A four-state model of the C3–C4 π bond order in resorcinol, bounded by hand

Resorcinol, C₆H₆O₂, has the SMILES Oc1cccc(O)c1, whose order numbers its heavy atoms. It is held planar, with these (y, z) in Å: O1 (1.11, 2.46), C2 (0.46, 1.26), C3 (−0.94, 1.28), C4 (−1.63, 0.08), C5 (−0.96, −1.15), C6 (0.44, −1.16), O7 (1.17, −2.31), C8 (1.15, 0.05), H on O1 (2.07, 2.31), H on O7 (0.57, −3.07). The other hydrogens lie on the outer bisectors, with C–H = 1.09 Å. Take the Coulomb Hamiltonian Ĥ of 10 π electrons (48 more are frozen) in 8 orbitals: π₁² π₂² π₃² π₄² π₅² of Hartree–Fock (RHF) in cc-pVDZ, and the 3 virtual π combinations closest to the STO-3G space. A is the C3–C4 π bond order, ½(u†v + v†u) summed over spin, for their atomic p_x orbitals u and v. Atomic orbitals are the valence STO-3G functions, projected on the active orbitals and Löwdin-orthogonalized.

Keep only the RHF determinant Φ and the normalized parts π₄ π₅ → π₆ π₇ of ĤΦ, π₅ → π₆ of AΦ and π₄² → π₆² of ĤΦ. In that order, rounding defines a finite model. With rows separated by semicolons, the energy above Φ's, in 0.01 Eh, is
H = [0, 9, 0, 7; 9, 74, −1, 0; 0, −1, 36, 0; 7, 0, 0, 69],
and A = 0.6917 + 0.01B, with
B = [0, 0, 23, 0; 0, −32, −14, 0; 23, −14, −17, 0; 0, 0, 0, −52].
Enclose ⟨B⟩ in the lowest eigenvector ψ of H, whose eigenvalue is E₀. Bounds are rounded outwards.

The bounds on s² and 2sΔ, and the second proof's energy U, are rounded up before they are used. Widths and the percentage come from the printed numbers.

Without its first row and column, H has Gershgorin discs that start at 74 − 1 = 73, 36 − 1 = 35 and 69. By interlacing, its second eigenvalue is at least β = 35. The discs of B give −54 ≤ B ≤ 23. A trial vector with mean energy U and variance σ² is within an angle of ψ whose sine s obeys s² ≤ σ²/(σ² + (β − U)²). If B has mean b and variance Δ² in it, splitting ψ along and across it gives b − 2sΔ − s²(b + 54) ≤ ⟨B⟩ ≤ b + 2sΔ + s²(23 − b).

Φ itself has U = b = 0, σ² = 9² + 7² = 130 and Δ² = 23² = 529. So s² ≤ 130/(130 + 35²) ≈ 0.0960, 2sΔ ≤ 14.3, and ⟨B⟩ lies in [−20, 17].

First-order perturbation theory gives (1, −9/74, 0/36, −7/69), and 20 times that rounds to v = (20, −2, 0, −2). Then v·v = 408, Hv = (−32, 32, 2, 2) and Bv = (0, 64, 488, 104), so U = −708/408 ≈ −1.73529, σ² = 2056/408 − U² ≈ 2.0280, b = −336/408 ≈ −0.824 and Δ² = 253056/408 − b² ≈ 619.6. So s² ≤ 2.0280/(2.0280 + 36.735²) ≈ 0.00151, 2sΔ ≤ 1.94, and ⟨B⟩ lies in [−2.9, 1.2].

Correcting each entry but the first by its residual over H_ii − U gives (20, −2 − 28.5/75.7, −2/37.7, −2 + 1.5/70.7), and 5 times that rounds to v = (100, −12, 0, −10). Then v·v = 10244, Hv = (−178, 12, 12, 10) and Bv = (0, 384, 2468, 520), so U = −18044/10244 ≈ −1.7614213, σ² = 32072/10244 − U² ≈ 0.028203, b = −9808/10244 ≈ −0.957 and Δ² = 6508880/10244 − b² ≈ 634.5. So s² ≤ 0.028203/(0.028203 + 36.761²) ≈ 2.09×10⁻⁵, 2sΔ ≤ 0.231, and ⟨B⟩ lies in [−1.19, −0.72].

A second proof needs no gap. If H + λB − L is positive, its mean in ψ gives λ⟨B⟩ ≥ L − E₀ ≥ L − U, with U = −1.76142 from the last v. Each L is just under the lowest eigenvalue of H + λB, found numerically, at the best of 12 round λ of each sign. For λ = 0.005 and L = −1.76784 that matrix is [1.76784, 9, 0.115, 7; 9, 75.60784, −1.07, 0; 0.115, −1.07, 37.68284, 0; 7, 0, 0, 70.50784]. Eliminating from the last row up, exactly but shown rounded, leaves [1.072882, 9, 0.115; 9, 75.60784, −1.07; 0.115, −1.07, 37.68284], then [1.072531, 9.003265; 9.003265, 75.577457], and finally 1.072531 − 9.003265²/75.577457 ≈ 5×10⁻⁶. All pivots are positive, so ⟨B⟩ ≥ (−1.76784 + 1.76142)/0.005 = −1.284.

For λ = −0.005 and L = −1.75694 that matrix is [1.75694, 9, −0.115, 7; 9, 75.91694, −0.93, 0; −0.115, −0.93, 37.84194, 0; 7, 0, 0, 71.01694]. Eliminating from the last row up, exactly but shown rounded, leaves [1.066964, 9, −0.115; 9, 75.91694, −0.93; −0.115, −0.93, 37.84194], then [1.066614, 8.997174; 8.997174, 75.894084], and finally 1.066614 − 8.997174²/75.894084 ≈ 8×10⁻⁶. All pivots are positive, so ⟨B⟩ ≤ (−1.75694 + 1.76142)/(−0.005) = −0.896.

The second proof's interval is 1.2 times narrower than the first proof's best. Together they put ⟨B⟩ in [−1.19, −0.896], and this model's ⟨A⟩ in [0.6798, 0.68274]. Diagonalization (uncertified) gives E₀ = −1.76197, a second eigenvalue of 36.0 against β = 35, and ⟨B⟩ = −1.090, of whose size the width is 27%. With all ¹A′ states of these orbitals, ⟨A⟩ would be 0.658; the bounds cover neither the truncation nor the rounding.